Building the Kantorovich potential of four electrons on 7 sites of a square lattice

A finite lattice model has four electrons, at most one per site. The sites are A (1,0), B (2,0), C (0,1), D (1,1), E (2,1), F (3,1), G (2,2):

    A B
  C D E F
      G

The gate-screened pair energy 120(1/r − 1/√(r² + 4)) is rounded to w = 66, 36, 18, 14, 7 at squared distances r² = 1, 2, 4, 5, 9. The mean occupations are ρ = A 0.7, B 0.7, C 0.6, D 0.4, E 0.8, F 0.5, G 0.3. A plan is a mixture of configurations (lists of occupied sites) with these means, and V is the least mean repulsion of any plan. No quantum state with these occupations has less.

The pair energies are
   B  C  D  E  F  G
A 66 36 66 36 14 14
B    14 36 66 36 18
C       66 18  7 14
D          66 18 36
E             66 66
F                36

Given any potential u on the sites, call a configuration's repulsion minus its sum of u its net energy. If c is the lowest of the 35 net energies, averaging gives V ≥ c + Σ u_i ρ_i. Start from the Hartree potential Σ_{j≠i} w_ij ρ_j, rounded: u = A 134, B 145, C 84, D 184, E 161, F 110, G 116. The lowest is BDFG, with c = 180 − 145 − 184 − 110 − 116 = −375, so V ≥ −375 + 537.9 = 162.9.

If every lowest configuration has at most k electrons in a set S, but ρ(S) > k, raising u on S by δ gains δ(ρ(S) − k), until a fuller configuration ties. Each step scans many sets for an S with a large gain. It lists the configurations that are lowest, then one that ties with them soonest and its present net energy. A site written twice counts double, and is raised by 2δ.
1. S = ABCE has ρ = 2.8 but gets 1 from BDFG. ABCE has 4 there, at 236 − 134 − 145 − 84 − 161 = −288, so δ = 87/3 = 29. Now u = (163, 174, 113, 184, 190, 110, 116), c = −404, V ≥ 215.1.
2. S = ADEF has ρ = 2.4 but gets at most 2 from ABCE, ABCG, BCDF, BDFG. ACEF has 3 there, at 177 − 163 − 113 − 190 − 110 = −399, so δ = 5. Now u = (168, 174, 113, 189, 195, 115, 116), c = −414, V ≥ 217.1.
3. S = DE has ρ = 1.2 but gets 1 from ABCE, ACEF, BCDF, BDFG. BCDE has 2 there, at 266 − 174 − 113 − 189 − 195 = −405, so δ = 9. Now u = (168, 174, 113, 198, 204, 115, 116), c = −423, V ≥ 218.9.
4. S = EG has ρ = 1.1 but gets at most 1 from ABCE, ACEF, BCDE, BCDF, BDFG. ACEG has 2 there, at 184 − 168 − 113 − 204 − 116 = −417, so δ = 6. Now u = (168, 174, 113, 198, 210, 115, 122), c = −429, V ≥ 219.5.
5. S = ABDEF has ρ = 3.1 but gets at most 3 from ABCE, ACEF, ACEG, BCDE, BDFG. ADEF has 4 there, at 266 − 168 − 198 − 210 − 115 = −425, so δ = 4. Now u = (172, 178, 113, 202, 214, 119, 122), c = −441, V ≥ 219.9.
6. S = EG has ρ = 1.1 but gets 1 from ABCE, ACEF, ADEF, BCDE, BDFG. ACEG has 2 there, at 184 − 172 − 113 − 214 − 122 = −437, so δ = 4. Now u = (172, 178, 113, 202, 218, 119, 126), c = −445, V ≥ 220.3.
7. S = BEEFG has ρ = 3.1 but gets 3 from ABCE, ACEF, ACEG, ADEF, BCDE, BDFG. BCEG has 4 there, at 196 − 178 − 113 − 218 − 126 = −439, so δ = 6. Now u = (172, 184, 113, 202, 230, 125, 132), c = −463, V ≥ 220.9.

The lowest configurations can now be mixed into ρ, and such a plan attains the bound:
probability | configuration | repulsion | sum of u
0.4 | ABCE | 66 + 36 + 36 + 14 + 66 + 18 = 236 | 699
0.2 | ADEF | 66 + 36 + 14 + 66 + 18 + 66 = 266 | 729
0.2 | BDFG | 36 + 36 + 18 + 18 + 36 + 36 = 180 | 643
0.1 | ACEF | 36 + 36 + 14 + 18 + 7 + 66 = 177 | 640
0.1 | BCEG | 14 + 66 + 18 + 18 + 14 + 66 = 196 | 659
Hence V = 0.4·236 + 0.2·266 + 0.2·180 + 0.1·177 + 0.1·196 = 220.9, which is 48.12 below the mean field, Σ_{i<j} w_ij ρ_i ρ_j = 269.02. Relative to that 48.12, the gap was 121% initially, 7.9% after step 2, 2.9% after step 4 and 1.2% after step 6.

A state with this density exceeds V by its mean net energy above c. The next configurations are BDEG (3 above), ABDG (9 above), BDEF (10 above), ABDE (11 above), ABEG (11 above) and ADEG (11 above). So any state with this density, quantum or classical, whose repulsion is at most 221.2 has at least 90% of its probability on the seven lowest ones.